Whole electrons as constraints: triplet dichlorocarbene (CCl₂) as the C–Cl1 bond stretches, (6e, 6o)

The model geometry, chosen for the triplet, is C2v, with these bond lengths in Å: each C–Cl 1.68. Angle: Cl1–C–Cl2 128°. From there C–Cl1 is set to r = 1.68, 3.4, 4.2 and 5.4 Å, the pieces moving rigidly. At each point H is the Coulomb Hamiltonian of 6 electrons in the 6 active orbitals of a ³A″ CASSCF/cc-pVDZ solution, with 17 inner orbitals (13 a′, 4 a″) kept full. This finite model is defined by its integrals in double precision, and its lower bounds say nothing about the continuum.

The active orbitals are rotated to diagonalize their Löwdin population on one side of the bond, A (Cl1), assigned to A if that exceeds ½, and made natural within each side. At 5.4 Å, A has orbital 1 of these (Cs labels):
1 (a′): Cl1 3p
2 (a′): σ(C–Cl2); Cl2 3p 59%, C 2p 20%
3 (a′): on C; C 2s 70%, C 2p 27%
4 (a″): C 2pπ
5 (a′): C 2p
6 (a′): σ*(C–Cl2); C 2p 48%, Cl2 3p 32%

E(r) is H's lowest triplet eigenvalue, in millihartree (mEh) from −956.800 hartree, and the stretching energy is E(5.4 Å) − E(1.68 Å). Do the density-matrix lower bounds share out fractions of an electron, and what does it buy to forbid that?

Energy bounds are rounded outwards (lower ones down, upper ones up). The gaps and percentages that follow come from the printed numbers, and are rounded up where marked ≤.

⟨H⟩ is linear in the one- and two-electron density matrices (the moments), so its minimum under conditions that every state obeys is a lower bound, here certified in interval arithmetic. The minimizing moments are called the optimum. With annihilators a, occupations n = a†a and their total N, ⟨B†B⟩ ≥ 0 for any linear combination B of monomials aa (D), a†a† (Q) or a†a (G). For aaa (T1) or a†aa (T2), the three-electron terms cancel in ⟨B†B + BB†⟩ ≥ 0. With S_z = S = 1, the sum rules are ⟨X(N↑ − 4)⟩ = ⟨X(N↓ − 2)⟩ = ⟨XS₊⟩ = 0 for X = 1 or a†a.

A count K, meaning a sum of occupations with integer coefficients, has integer eigenvalues, so ⟨(K − j)(K − j − 1)⟩ ≥ 0 for every whole j. This cut is linear in the moments. It says that if ⟨K⟩ has the fractional part f, then K's variance is at least f(1 − f), where G only asks for 0.

Full CI gives a numerically exact trial state Ψ, and a stretching energy of 67.001 mEh. Each lower bound below is followed by its gap to the trial energy, as a share of that. N_A counts the active electrons on A, and is listed by its mean and variance (rounded and uncertified).
r | E ≤ | N_A in Ψ | E ≥ by DQG | its N_A | E ≥ by DQG+T1+T2 | its N_A
1.68 Å | −0.455 | 1.195, 0.390 | −2.448 (3.0%) | 1.194, 0.387 | −0.467 (0.018%) | 1.195, 0.390
3.4 Å | 66.280 | 1.002, 0.004 | 63.78 (3.7%) | 1.003, 0.005 | 66.278 (≤ 0.0030%) | 1.002, 0.004
4.2 Å | 66.295 | 1.000, 0.000 | 63.92 (3.5%) | 1.000, 0.000 | 66.294 (≤ 0.0015%) | 1.000, 0.000
5.4 Å | 66.546 | 1.000, 0.000 | 64.18 (3.5%) | 1.000, 0.000 | 66.545 (≤ 0.0015%) | 1.000, 0.000
At 5.4 Å neither optimum clearly breaks the cut for N_A, but other counts can still be too sharp.

At 5.4 Å, Ψ has the leading weights |122100⟩ 0.960, |120120⟩ 0.026, |102102⟩ 0.0062, |120102⟩ 0.0024 (digits are occupations), and the mean occupations 1.00, 1.98, 1.94, 1.00, 0.05, 0.02. The DQG optimum has 1.00, 1.98, 1.93, 1.00, 0.06, 0.03. A search over coefficients 0 and ±1 now adds, one at a time, cuts that are violated by over 0.001 (n with no arrow counts both spins). Each line describes the optimum under the cuts above it, only the first few are shown, and a sum marked ≈ was taken before rounding. From DQG, each line's cut is the best of up to six tried.

From DQG, where E ≥ 64.18:
K = n₁ + n₂↓ + n₃↑ + n₅ + n₆↓ − n₄ has the mean 2.0313 and the variance 0.0288, below 0.0313×0.9687 = 0.0303 (in Ψ, 2.0254 and 0.0297). Imposing ⟨(K − 2)(K − 3)⟩ ≥ 0 gains next to nothing.
K = n₁↑ + n₄ + n₅↑ − n₅↓ − n₆↑ has the mean 1.9925 and the variance 0.0062, below 0.9925×0.0075 = 0.0074 (in Ψ, 1.9870 and 0.0128). Imposing ⟨(K − 1)(K − 2)⟩ ≥ 0 gains next to nothing.

The lower bounds after a few rounds of such cuts, with the share of each gap that the cut for N_A alone closes, and that all of them close (– if the search found none violated by over 0.001 at the start, or there was no gap):
r | DQG and cuts | N_A alone | all cuts | DQG+T1+T2 and cuts | N_A alone | all cuts
1.68 Å | −2.448 (3.0%) | – | – | −0.467 (0.018%) | – | –
3.4 Å | 63.78 (3.7%) | – | – | 66.278 (≤ 0.0030%) | – | –
4.2 Å | 63.92 (3.5%) | – | 0% | 66.294 (≤ 0.0015%) | – | –
5.4 Å | 64.18 (3.5%) | – | 0% | 66.545 (≤ 0.0015%) | – | –

At 5.4 Å, DQG with cuts (3.5 s, the whole search included) is still looser than DQG+T1+T2 without (7.2 s). In this orbital space the stretching energy is at least 64.18 − (−0.455) = 64.635 mEh by DQG, and at least 66.545 − (−0.455) = 67 by DQG+T1+T2.